Magnetization steps of spins 1 on a gyroelongated square pyramid

All 9 sites have spin s = 1. H = Σ J Sᵢ·Sⱼ over 20 bonds:
J = 1 on the path 1–2–…–8, 1–4, 1–5, 1–6, 1–9, 2–6, 2–7, 2–9, 3–7, 3–8, 3–9, 4–8, 4–9, 5–8
Bound the lowest energy E(S) of each total spin. With M the total Sᶻ, which M are provably the ground state's in H − hM?

Bounds on E(S) are rounded outwards (lower ones down, upper ones up). Gaps, steps and percentages come from the printed numbers.

The polarized state has E(9) = 20×1 = 20. A magnon Σ uᵢS⁻ᵢ lowers this by ε if εuᵢ = Σⱼ J sⱼ(uᵢ − uⱼ). Here Σⱼ J sⱼ is 5 on {1,2,3,4} and 4 on {5…9}, which leads to ε(ε − 3)³(ε − 6)⁴(ε − 7) = 0. The largest ε is 7. With each spin split into 2s spins 1/2, magnons are bosons whose hard cores and SᶻSᶻ repulsion (J > 0) only raise the energy, so E(9 − k) ≥ 20 − 7k, and ε is the saturation field. A mode with this ε has u = 1 on {1,3} and −1 on {2,4}, and 0 elsewhere.

For S = 3, split H − 2.5M into solvable pieces, whose minima add up to a lower bound. S(A) sums the spins on the sites A, and a ⊗ b → c gives the sizes of two spins and of their sum. M′ is a piece's own M:
  0.25 S(1,2,6)² − 0.5M′ is least at spin 0: 0.25×0 − 0.5×0 = 0; likewise S(1,4,5)², S(2,3,7)² and S(3,4,8)²
  0.25 S(1,2,9)² − 0.5M′ is least at spin 0: 0.25×0 − 0.5×0 = 0; likewise S(1,4,9)², S(2,3,9)² and S(3,4,9)²
  0.25 S(1,5,6)² − 0.5M′ is least at spin 0: 0.25×0 − 0.5×0 = 0; likewise S(2,6,7)², S(3,7,8)² and S(4,5,8)²
  0.5 S(5,7)·S(6,8) − M′ is least at 2 ⊗ 2 → 1: 0.5×(−5) − 1×1 = −3.5
Bonds in several pieces get their full J: 2×0.5 = 1 on 1–2, 1–5, 1–9, 5–6 (and bonds equivalent by symmetry). The pieces' fields total 5×0.5 = 2.5 on 1, 2, 3, 4; 1 + 3×0.5 = 2.5 on 5, 6, 7, 8; 4×0.5 = 2 on 9. The field missing on single spins costs at most 0.5×1 = 0.5. Subtract the squares' s(s+1) terms, 18. The sum is −3.5 − 0.5 − 18 = −22, so at M = S, E(S) ≥ −22 + 2.5S.

A moment bound minimizes ⟨H⟩ requiring only ⟨O†O⟩ ≥ 0 for spin polynomials O of a given degree (at degree 3, scalars and vectors on connected sites), and that S² acts as S(S+1) in the moments used. From degree 2 it also uses two facts about a sector's lowest state: ⟨[H, Sᵢ·Sⱼ×Sₖ]⟩ = 0, and ⟨[O, [H, O]]⟩ ≥ 0 for O = Σ c Sᵢ·Sⱼ. At S = 3 the sizes are 8 (<0.1 s), 113 (0.1 s) and 864 (0.9 s) moments. Certified bounds on E(S), with the pieces retuned for each S:
S | multiplets | magnons ≥ | pieces ≥ | degree 1 ≥ | degree 2 ≥ | degree 3 ≥ | trial ≤
8 | 8 | 13.000 | 12.571 | 6.749 | 12.900 | 12.999 | 13.000
7 | 36 | 6.000 | 5.142 | 1.104 | 6.758 | 6.930 | 6.935
6 | 111 | −1.000 | −1.000 | −3.792 | 1.492 | 1.736 | 1.809
5 | 258 | −8.000 | −6.000 | −7.937 | −2.979 | −2.791 | −2.722
4 | 468 | −15.000 | −10.500 | −11.332 | −6.662 | −6.503 | −6.360
3 | 672 | −22.000 | −14.500 | −13.975 | −9.558 | −9.401 | −9.318
2 | 750 | −29.000 | −17.000 | −15.867 | −11.662 | −11.488 | −11.322
1 | 603 | −36.000 | −19.000 | −17.001 | −12.994 | −12.804 | −12.711
0 | 232 | −43.000 | −21.000 | −17.251 | −13.570 | −13.331 | −13.282

Relative to the spectrum's width, about 20 + 13.282 = 33.282, the worst gaps to the trial energies are 89% for magnons (at S = 0), 23% for pieces (at S = 0), 19% for degree 1 (at S = 8), 1.0% for degree 2 (at S = 2) and 0.50% for degree 3 (at S = 2).

M = S is lowest wherever its trial energy − hS is below the lower bound − hS′ of every other spin S′. That proves these steps below saturation:
  M = 0 between h = 0 and −12.804 + 13.282 = 0.478
  M = 1 between h = −12.711 + 13.331 = 0.62 and −11.488 + 12.711 = 1.223
  M = 2 between h = −11.322 + 12.804 = 1.482 and −9.401 + 11.322 = 1.921
  M = 3 between h = −9.318 + 11.488 = 2.17 and −6.503 + 9.318 = 2.815
  M = 4 between h = −6.36 + 9.401 = 3.041 and −2.791 + 6.36 = 3.569
  M = 5 between h = −2.722 + 6.503 = 3.781 and 1.736 + 2.722 = 4.458
  M = 6 between h = 1.809 + 2.791 = 4.6 and 6.93 − 1.809 = 5.121
  M = 7 between h = 6.935 − 1.736 = 5.199 and 13 − 6.935 = 6.065
  M = 8 between h = 13 − 6.93 = 6.07 and 20 − 13 = 7
The widest of these, at 8/9 of the full M, spans 13% of the saturation field.